An electron in a layer with a magnetic field: hypervirial bounds

In effective atomic units, H = −½ d²/dz² + ½z² acts in the 1D continuum region 0 < z < 2, with ψ = 0 on both walls. A magnetic field B = 1 lies in the plane of the walls, and the momentum along them centres its parabola at z = 0. Use moments of the density to locate E, the lowest level, and its force on the wall at z = R = 2, meaning −∂E/∂R at fixed potential.

Bounds, including intermediate ones, are rounded outwards (lower ones down, upper ones up), and the e at which the search starts is rounded down. Gaps come from the printed numbers.

With z = 2x and e = 8E, u = ψ obeys −u″ + Qu = eu, where Q = 16x². Let ∫u² dx = 1 and w = u′(1)². For g(0) = 0, the commutator with g∂ + ∂g gives ⟨Dg⟩ = g(1)w, where Dg = ½g‴ + 2(e − Q)g′ − Q′g. So
  g = x: w = 2e − 64⟨x²⟩
  g = x²: w = 4e⟨x⟩ − 96⟨x³⟩
  g = x³: w = 6e⟨x²⟩ + 3 − 128⟨x⁴⟩
  g = x⁴: w = 8e⟨x³⟩ + 12⟨x⟩ − 160⟨x⁵⟩
  g = x⁵: w = 10e⟨x⁴⟩ + 30⟨x²⟩ − 192⟨x⁶⟩
  g = x⁶: w = 12e⟨x⁵⟩ + 60⟨x³⟩ − 224⟨x⁷⟩
  g = x⁷: w = 14e⟨x⁶⟩ + 105⟨x⁴⟩ − 256⟨x⁸⟩
If Dg > 0 inside and g(1) ≤ 0, the two sides have opposite signs, so no level has that e. Dg is linear in e, so checking two energies excludes all between. The windows below are placed knowing the levels, from local-energy bounds.

Since ½z² ≥ 0, and the lowest level without it is at least 1.233, E ≥ 1.233. The search therefore starts at e = 9.

g = x − 3x² − 4x³ + 18x⁴ − 18x⁵ + 6x⁶ has g(1) = 0 and
  Dg = e(2 − 12x − 24x² + 144x³ − 180x⁴ + 72x⁵) − 12 + 216x − 604x² + 648x³ + 512x⁴ − 2880x⁵ + 3456x⁶ − 1344x⁷.
At e = 9 that is 6 + 108x − 820x² + 1944x³ − 1108x⁴ − 2232x⁵ + 3456x⁶ − 1344x⁷, which stays above 1.2 on 0 < x < 1, coming closest near x = 0.73.
At e = 11 that is 10 + 84x − 868x² + 2232x³ − 1468x⁴ − 2088x⁵ + 3456x⁶ − 1344x⁷, which stays above 0.36 on 0 < x < 1, coming closest near x = 0.45.
This excludes 9 ≤ e ≤ 11.

g = 3x − x² − 20x³ + 80x⁵ − 97x⁶ + 35x⁷ has g(1) = 0 and
  Dg = e(6 − 4x − 120x² + 800x⁴ − 1164x⁵ + 490x⁶) − 60 + 2208x² − 5724x³ + 6235x⁴ − 15360x⁶ + 21728x⁷ − 8960x⁸.
At e = 11 that is 6 − 44x + 888x² − 5724x³ + 15035x⁴ − 12804x⁵ − 9970x⁶ + 21728x⁷ − 8960x⁸, which stays above 4.5 on 0 < x < 1, coming closest near x = 0.72.
At e = 12.5 that is 15 − 50x + 708x² − 5724x³ + 16235x⁴ − 14550x⁵ − 9235x⁶ + 21728x⁷ − 8960x⁸, which stays above 0.46 on 0 < x < 1, coming closest near x = 0.40.
This excludes 11 ≤ e ≤ 12.5.

g = x − 25x² + 72x³ − 188x⁵ + 206x⁶ − 66x⁷ has g(1) = 0 and
  Dg = e(2 − 100x + 432x² − 1880x⁴ + 2472x⁵ − 924x⁶) + 216 − 5704x² + 14760x³ − 16146x⁴ + 36096x⁶ − 46144x⁷ + 16896x⁸.
At e = 23 that is 262 − 2300x + 4232x² + 14760x³ − 59386x⁴ + 56856x⁵ + 14844x⁶ − 46144x⁷ + 16896x⁸, which stays above 0.41 on 0 < x < 1, coming closest near x = 0.64.
At e = 26 that is 268 − 2600x + 5528x² + 14760x³ − 65026x⁴ + 64272x⁵ + 12072x⁶ − 46144x⁷ + 16896x⁸, which stays above 1.7 on 0 < x < 1, coming closest near x = 0.23.
This excludes 23 ≤ e ≤ 26.

Local-energy bounds show that the lowest level is the only one between e = 12.5 and 23, with the next Δ ≈ 30.6 higher. For each degree of g, linear programs extend chains of excluded windows inwards from those two values until the steps become small, each aimed part of the way to the known level and checked exactly. On what is left, any g with g(1) = 1 puts w between the extremes of Dg.
degree | new windows | e ≥ | e ≤ | gap/Δ | w ≥ | w ≤ | seconds
4 | 0 | 12 | 23 | 0.36 | 0 | 28 | 0.06
6 | 3 | 12.5 | 18.1 | 0.18 | 9.9 | 18.3 | 0.1
8 | 11 | 13.89 | 14.38 | 0.016 | 11.94 | 12.67 | 0.2
10 | 12 | 14.098 | 14.139 | 0.0013 | 12.260 | 12.313 | 0.3
12 | 11 | 14.1167 | 14.1200 | 1.1e-4 | 12.2835 | 12.2884 | 0.4
14 | 12 | 14.11843 | 14.11867 | 7.8e-6 | 12.28611 | 12.28644 | 0.5
The best of these give 1.764803 ≤ E ≤ 1.764834, and the force w/(2R³) = w/16 lies between 0.767881 and 0.767903.

The eigenfunction has e ≈ 14.12, ⟨x⟩ ≈ 0.4665 and ⟨x²⟩ ≈ 0.2492 (uncertified), so the first relation reads w ≈ 28.24 − 15.95 ≈ 12.3.